Ground state of 4 logarithmic charges on the real line beside 1 fixed charge

4 classical unit charges move on the real line, with the pair energy −ln|x − x′|. Each also has the energy U(x) = x²/2 − (3/2)x − (1/2) ln|x|, from a displaced harmonic trap and a charge 1/2 fixed at 0. Find the lowest energy E₀, and how many charges lie on each side of 0.

Bounds, including the cost of any other n, are rounded outwards (lower ones down, upper ones up). Gaps come from the printed bounds.

With the order fixed, and the number n of charges left of 0, every term is convex, so the energy lies above its tangent plane and a stationary point is that sector's minimum. Following Stieltjes, let y = Π(x − x_i). The force on x_i from the other mobile charges is y″/(2y′), and must equal U′ = x − 3/2 − (1/2)/x. So xy″ + (−2x² + 3x + 1)y′ vanishes at all 4 zeros of y, and is a multiple of y. The leading power fixes the factor as −8x + λ, with λ still free.

Moving −8xy to the left leaves a tridiagonal eigenvalue problem for λ:
1 ↦ 8x
x ↦ 6x² + 3x + 1
x² ↦ 4x³ + 6x² + 4x
x³ ↦ 2x⁴ + 9x³ + 9x²
x⁴ ↦ 12x⁴ + 16x³
The leading minors of λ minus this matrix, by the three-term recursion, are
λ
λ² − 3λ − 8
λ³ − 9λ² − 14λ + 48
λ⁴ − 18λ³ + 31λ² + 282λ − 144
λ⁵ − 30λ⁴ + 215λ³ + 198λ² − 3080λ + 192

The last has 5 real roots. Each gives a y with a different n, as isolating its zeros in interval arithmetic shows, so every sector is covered. Σx and E use the unrounded zeros.
λ | Σx | zeros | n | E, at least
−3.405 | 7.702 | 0.505, 1.411, 2.362, 3.425 | 0 | −4.9554
0.063 | 5.969 | −0.579, 1.116, 2.159, 3.273 | 1 | −5.037852
4.678 | 3.661 | −0.967, −0.221, 1.812, 3.037 | 2 | −3.0372
10.747 | 0.627 | −1.313, −0.568, −0.116, 2.623 | 3 | 1.6432
17.917 | −2.959 | −1.621, −0.887, −0.376, −0.074 | 4 | 9.5565
Each sector attains its E, so −5.037852 ≤ E₀ ≤ −5.037851, with n = 1. Any other n costs at least 0.082 more. For n = 1, y ≈ x⁴ − 5.969x³ + 9.336x² − 0.2857x − 4.563.

Cluster bounds, for comparison. Averaging over all subsets of m charges, E is 12/(m(m − 1)) times the mean energy of a subset in the weaker field tU, with t = (m − 1)/3. The same equation gives a subset's minimum. The last column is the gap per pair, relative to the unit coupling.
m | t | best positions | minimum | factor | lower bound | gap
2 | 1/3 | 0.787, 3.014 | −1.22785 | 6 | −7.368 | 39%
3 | 2/3 | 0.599, 1.875, 3.28 | −2.881002 | 2 | −5.763 | 12%